A correlation in the Ising ferromagnet in a field on the NbO net

The infinite NbO net has sites A, B and C in each cell (x,y,z). The bonds are A–B, A–B(−1,−1,0), A–C, A–C(−1,0,−1), B–C(0,1,0), B–C(0,0,−1) and their translates, where a bare letter means cell 0. Each site has a spin + or −, and δᵢⱼ is 1 for equal spins and 0 otherwise, while uᵢ is 1 for + and 0 for −. The Boltzmann weight has a factor (4/3)^δᵢⱼ for each bond and 2^uᵢ for each site. Up to a shift of the energy's zero, that is H = −ΣJσᵢσⱼ − hΣσᵢ with βJ = 0.144 and βh = 0.347. Bound ⟨δᵢⱼ⟩ on sites A and C(−1,0,−1), averaged over the lattice's symmetries, in any periodic Gibbs state.

Bounds are rounded outwards (lower ones down, upper ones up), and the gaps between them come from the printed numbers.

Averaging over lattice symmetries keeps a state Gibbs. In a Gibbs state any finite set of free sites has Boltzmann probabilities given its boundary (the Dobrushin–Lanford–Ruelle equations), but the boundary's distribution is unknown. So any quantity's average lies between its least and greatest conditional mean, and terms that average to zero by symmetry may be added to it first. The tables give these conditional means, with one boundary state for each distinct row of means, and in each ⟨X⟩ is the wanted average.

Let site 0 = A be free, with the boundary 1 = B, 2 = B(−1,−1,0), 3 = C, 4 = C(−1,0,−1). Take X = (δ₀₁ + δ₀₂ + δ₀₃ + δ₀₄)/4, Y = u₀ and V = (u₁ + u₂ + u₃ + u₄)/4. By symmetry ⟨Y⟩ = ⟨V⟩.
boundary | odds +:− | X | Y | V | X + (4/3)(Y − V) | X + (8/17)(Y − V)
++++ | 512:81 | 512/593 | 512/593 | 1 | 0.681 | 0.79913
+++− | 32:9 | 105/164 | 32/41 | 3/4 | 335/492 | 0.655
++−− | 2:1 | 1/2 | 2/3 | 1/2 | 0.722 | 0.578
+−−− | 9:8 | 33/68 | 9/17 | 1/4 | 0.858 | 0.617
−−−− | 81:128 | 128/209 | 81/209 | 0 | 1.129 | 0.795
X + (4/3)(Y − V) is least at +++−, so ⟨X⟩ ≥ 335/492. X + (8/17)(Y − V) is greatest at ++++, so ⟨X⟩ ≤ 0.7992.

Let sites 0 = B(−1,−1,0) and 1 = A be free, with the boundary 2 = A(−1,−1,0), 3 = C(−1,0,0), 4 = C(−1,−1,−1), 5 = B, 6 = C, 7 = C(−1,0,−1). Take X = δ₀₁, Y = (u₀ + u₁)/2, V = (u₂ + u₃ + u₄ + u₅ + u₆ + u₇)/6 and W = (δ₀₂ + δ₀₃ + δ₀₄ + δ₁₅ + δ₁₆ + δ₁₇)/6. By symmetry ⟨Y⟩ = ⟨V⟩ and ⟨X⟩ = ⟨W⟩.
boundary | odds ++:+−:−+:−− | X | Y | V | W | X + (19/26)(Y − V) − (12/25)(X − W) | X + (2/7)(Y − V) + (2/11)(X − W)
++++++ | 16384:2592:2592:729 | 0.767502 | 0.851056 | 1 | 0.851056 | 0.699 | 0.709755
+++++− | 1024:288:162:81 | 221/311 | 0.803 | 5/6 | 0.716 | 0.6910 | 0.701
++++−− | 512:256:81:72 | 584/921 | 0.73887 | 2/3 | 0.64296 | 0.6911 | 0.653
+++−−− | 4608:4096:729:1152 | 0.5442 | 0.6632 | 1/2 | 0.6590 | 0.719 | 0.570
++−++− | 64:18:18:9 | 73/109 | 82/109 | 2/3 | 191/327 | 0.6912 | 851/1199
++−+−− | 32:16:9:8 | 8/13 | 89/130 | 1/2 | 101/195 | 0.704 | 0.686
++−−−− | 288:256:81:128 | 416/753 | 0.606 | 1/3 | 0.542 | 0.747 | 0.632
+−−+−− | 18:9:9:8 | 13/22 | 27/44 | 1/3 | 61/132 | 0.734 | 0.694
+−−−−− | 162:144:81:128 | 58/103 | 0.533 | 1/6 | 154/309 | 0.800 | 0.680
−−−−−− | 729:648:648:1024 | 0.575 | 0.452 | 0 | 0.548 | 0.892 | 0.709
X + (19/26)(Y − V) − (12/25)(X − W) is least at +++++−, so ⟨X⟩ ≥ 0.6910. X + (2/7)(Y − V) + (2/11)(X − W) is greatest at ++−++−, so ⟨X⟩ ≤ 851/1199.

Using every such identity gives a linear program for the boundary states' probabilities. Each row below adds one set of free sites, which replaces any that it contains. Gaps are relative to |⟨δᵢⱼ⟩ − 1/2|, the distance from random states, which is 0.196 at the last row's midpoint.
region added | unknowns | ⟨δᵢⱼ⟩ ≥ | ⟨δᵢⱼ⟩ ≤ | gap | time
each single site | 6 | 0.680 | 0.799 | 61% | 0.01 s
B(−1,−1,0), A | 21 | 0.691 | 0.708 | 8.7% | 0.03 s
A, B, A(1,1,0) | 72 | 0.693 | 0.705 | 6.1% | 0.05 s
C(−1,−1,−1), B(−1,−1,0), A | 160 | 0.6945 | 0.6988 | 2.2% | 0.2 s
B(−1,−1,0), A, B, A(1,1,0) | 298 | 0.6947 | 0.6984 | 1.9% | 0.4 s
C(−1,0,−1), B(−1,0,0), A, B, A(0,1,0) | 1,266 | 0.6952 | 0.6970 | 0.92% | 10 s
C(−1,0,−1), B(−1,0,0), A, B, A(0,1,0), C(0,1,0) | 592 | 0.6952 | 0.6970 | 0.92% | 2 s

In row 4, the range is [0.5483, 0.7590] from one region and its own symmetries alone, [0.6821, 0.7086] with identities between single sites and [0.6944, 0.6988] with those between pairs. With the weight (4/3)^(δᵢⱼ) changed to w^(δᵢⱼ), row 4 gives [0.5954, 0.5959] at w = 11/10, [0.6366, 0.6387] at w = 6/5, [0.8330, 0.8347] at w = 5/3 and [0.9666, 0.9685] at w = 5/2.